Quantum free energy of scalar vibrations on the body-centred cubic lattice with second neighbours at T = 1/8

The infinite body-centred cubic lattice with second neighbours has a site at each integer (r₁,r₂,r₃). Sites that differ by (1,0,0), (0,1,0), (0,0,1) or (1,1,1) share a bond of type 1, and those that differ by (1,1,0), (1,0,1) or (0,1,1) share a bond of type 2. Each site has one displacement u, with mass 1 and a pinning energy (1/2)u². Bonds have energy ½κ(u − u′)², with κ = 3 on type 1 and 1 on type 2. With ħ and Boltzmann's constant 1, bound W, the excess of the quantum over the classical free energy per mode.

Bounds are rounded outwards (lower ones down, upper ones up), and the gaps between them come from the printed numbers.

W is the mean of g = T ln(sinh y/y), y = 4√x, over the eigenvalues x = ω² of D, the matrix of force constants. As a sum of T ln(1 + x/ν²) over Matsubara frequencies ν, g(x) has derivatives of alternating sign. The largest absolute row sum of D is 61, so x ≤ 61, and pinning gives x ≥ 1.

Summing the squares in a row of Dᵏ gives the diagonal of D²ᵏ.
D²: 31² + 8×3² + 6×1² = 1039; D⁴: 1039² + 8×168² + 6×26² + 12×20² + 8×9² + 24×6² + 6×1² = 1315687; D⁶: 36397² + 8×7812² + 12×1590² + 8×669² + 24×270² + 24×99² + 24×57² + 32×27² + 6×18² + 6×15² + 24×9² + 6×1² = 1848969421.

For k = 0, 1, …, the moments mₖ = ⟨xᵏ⟩ begin 1, 31, 1039, 36397, 1315687, 48781561, 1848969421, 71492022199. The means of (61 − x)xᵏ begin 30, 852, 26982, 904530, 31475346, 1126705800. Those of (x − 1)xᵏ begin 30, 1008, 35358, 1279290, 47465874, 1800187860, and with both factors 822, 26130, 877548, 30570816.

A Gauss, Radau or Lobatto rule replaces the spectrum by a few weighted nodes with the same moments up to order K, fixing none, one or both ends of x's range as nodes. The others are the roots of a polynomial that is orthogonal under the weight which vanishes at those ends. The rule integrates a Hermite interpolant of g, whose remainder has one sign, so rules with a node at 1 give lower bounds and the others upper bounds.
K = 1: Lobatto gives (1/2) g(1) + (1/2) g(61) ≈ 0.120 + 1.694, so W ≥ 1.814.
   Gauss gives g(31), so W ≤ 2.310.
K = 2: Radau gives (13/163) g(1) + (150/163) g(168/5) ≈ 0.0191 + 2.2258, so W ≥ 2.244.
   Radau gives (150/163) g(142/5) + (13/163) g(61) ≈ 2.0204 + 0.2702, so W ≤ 2.291.
K = 3: Lobatto gives 0.05503 g(1) + 0.9140 g(4355/137) + 0.03101 g(61) ≈ 0.013 + 2.141 + 0.105, so W ≥ 2.259.
   Gauss, from the roots of 13x² − 698x + 8131, gives 0.2872 g(17.09) + 0.7128 g(36.61) ≈ 0.468 + 1.811, so W ≤ 2.279.
K = 4: Radau, from the roots of 1241x² − 76051x + 1092671, gives 0.024059 g(1) + 0.417821 g(22.9993) + 0.558120 g(38.2827) ≈ 0.00577 + 0.81140 + 1.45441, so W ≥ 2.2715.
   Radau, from the roots of 2321x² − 115201x + 1184201, gives 0.21032 g(14.537) + 0.780914 g(35.0970) + 0.008767 g(61) ≈ 0.31109 + 1.93653 + 0.02970, so W ≤ 2.2774.
K = 5: Lobatto, from the roots of 357107x² − 20360014x + 265971572, gives 0.01815 g(1) + 0.31504 g(20.270) + 0.662894 g(36.7438) + 0.003914 g(61) ≈ 0.00436 + 0.56805 + 1.68750 + 0.01326, so W ≥ 2.2731.
   Gauss, from the roots of 2721x³ − 217681x² + 5151116x − 32550274, gives 0.10299 g(10.054) + 0.570490 g(29.2063) + 0.326524 g(40.7404) ≈ 0.12165 + 1.27294 + 0.88154, so W ≤ 2.2762.

Gaps are relative to the last row's midpoint, W ≈ 2.28, and some odd K are skipped.
K | W ≥ | W ≤ | gap/W
6 | 2.2747 | 2.2760 | 0.057%
7 | 2.27498 | 2.27567 | 0.030%
8 | 2.27531 | 2.27563 | 0.014%
10 | 2.275451 | 2.275548 | 0.0043%
12 | 2.275491 | 2.275525 | 0.0015%
14 | 2.275503 | 2.275516 | 0.00057%
16 | 2.2755083 | 2.2755131 | 0.00021%
These rules and 16 exact moments took 0.1 s. The Wigner–Kirkwood series begins with about 10.33 − 184.7 + 6573 − 285135 ≈ −278736, with growing terms. Over a range of T, K = 8 gives:
T | W ≥ | W ≤
1/2 | 1.556790 | 1.556804
1/4 | 1.97816 | 1.97831
1/8 | 2.27531 | 2.27563
1/16 | 2.46719 | 2.46761
1/32 | 2.58480 | 2.58526

The derivatives of √x and ln x alternate too, so the K = 16 rules put the zero-point energy per mode at 2.746047 ≤ ⟨ω⟩/2 ≤ 2.746059. Applied to T ln(2 sinh y), which includes the classical T ln(ω/T), they give the whole free energy per mode, 2.746047 ≤ f ≤ 2.746059.